Diffusion coefficient of an exclusion process whose hops depend on four neighbours

Each site of an infinite chain is empty (0) or holds a particle (1). Strings of adjacent sites change at these rates:
001000 ⇌ 000100: 2 both ways
001001 ⇌ 000101: 1 both ways
001010 ⇌ 000110: 1 both ways
001011 ⇌ 000111: 1 both ways
011000 ⇌ 010100: 1 both ways
011001 ⇌ 010101: 1 both ways
011010 ⇌ 010110: 1 both ways
011011 ⇌ 010111: 2 both ways
101000 ⇌ 100100: 1 both ways
101001 ⇌ 100101: 2 both ways
101010 ⇌ 100110: 1 both ways
101011 ⇌ 100111: 1 both ways
111000 ⇌ 110100: 1 both ways
111001 ⇌ 110101: 1 both ways
111010 ⇌ 110110: 2 both ways
In equilibrium the sites are independent, and 0, 1 have probabilities 1/4, 3/4. Particles are conserved, so there is no gap: if nothing else is conserved, hydrodynamics predicts that a wave of small wave number k relaxes at the rate Dk². Bound the Green–Kubo coefficient D.

Bounds are rounded outwards (lower ones down, upper ones up). Percentages come from the printed bounds, and the one after “at least” is rounded down.

The density is 3/4, and the particle number's variance per site is χ = 3/16. By the Varadhan–Spohn formula, Dχ is the infimum of ΣPc(d + δG)². The sum is over the forward moves, of probability P, rate c and particle displacement d, and δG is the change in any weighted count G of local patterns. G = 0 gives Dχ ≤ (3/4096)(2) + (9/4096) + (9/4096) + (27/4096) + (9/4096) + (27/4096) + (27/4096) + (81/4096)(2) + (9/4096) + (27/4096)(2) + (27/4096) + (81/4096) + (27/4096) + (81/4096) + (81/4096)(2) = 717/4096, so D ≤ 239/256.

Upper bounds. Let N count a pattern, with * for any site. Scaling one count optimally removes b²/A, where b = ΣPc·d·δG and A = ΣPc·δG². For G = N(1*11) − N(11*1), the flux Pc, in units of 1/65536, splits by (d, δG) as (1, −1): 1890, (1, 0): 6909, (1, 1): 2160, (1, 2): 513. The distinct gains from a pattern of up to 5 sites that contains no 0, alone or less its mirror image:
G | b | A | D ≤
N(1*11) | 81/8192 | 999/16384 | 0.9251
N(1**11) | −459/65536 | 0.1720 | 0.9321
N(1*111) | 81/65536 | 0.09332 | 0.9336
N(1*11) − N(11*1) | 81/4096 | 0.09311 | 0.9112
N(1**11) − N(11**1) | −459/32768 | 0.05804 | 0.9156
N(1*111) − N(111*1) | 81/32768 | 0.06798 | 0.9332
Together, N(1*11) − N(11*1) and N(1*111) − N(111*1) have A = [[6102,3483], [3483,4455]]/65536 and b = (81/4096, 81/32768). The weights −A⁻¹b = (−0.346, 0.234) remove b·A⁻¹b, and give D ≤ 0.9002.

Lower bounds. Take other reversible rates a, of either sign, on the same moves, such that forward minus backward rates in a window equal h(window less its last site) − h(window less its first). Then ΣPa·δG = 0 for every G, and Cauchy–Schwarz gives Dχ ≥ (ΣPad)²/Σ(Pa²/c).
With each rule padded to 6 sites, take a = 8 for 001000→000100, 7 for 001001→000101, 11 for 001010→000110, 6 for 001011→000111, 11 for 011000→010100, 10 for 011001→010101, 10 for 011010→010110, 5 for 011011→010111, 7 for 101000→100100, 6 for 101001→100101, 10 for 101010→100110, 5 for 101011→100111, 6 for 111000→110100, 5 for 111001→110101, 5 for 111010→110110. Then h = 8[**1**] − [**1*1] + 3[**11*] − 4[**111] + [*1**1] − 4[*1*1*] + 4[*1*11] + 3[*11**] − 4[*111*] + [1**1*] − [1*1**] + 4[11*1*] − 4[111**], where brackets test a pattern. So Dχ ≥ (51/64)²/(4.8245), and D ≥ 0.7019.

Optimizing over all patterns, or all such rates, within a window:
sites | independent choices of a | D ≥ | D ≤ | seconds
2 | – | – | 0.9336 | <0.01
3 | – | – | 0.9336 | <0.01
4 | – | – | 0.9112 | <0.01
5 | – | – | 0.9002 | 0.01
6 | 3 | 0.7023 | 0.8398 | 0.05
7 | – | – | 0.8388 | 0.1
8 | 8 | 0.7544 | 0.8379 | 0.7
10 | 27 | 0.7950 | – | 1

So 0.7950 ≤ D ≤ 0.8379, a width of 5.1% of the upper bound. The uncorrelated estimate G = 0 is too high by at least 11%. With the same rates at other densities (a on 8 sites, G on 7):
density | bound from G = 0 | D ≥ | D ≤
1/4 | 1.372 | 1.278 | 1.332
1/2 | 1.188 | 1.001 | 1.102
9/10 | 0.4979 | 0.4325 | 0.4642
27/28 | 0.2007 | 0.1885 | 0.1947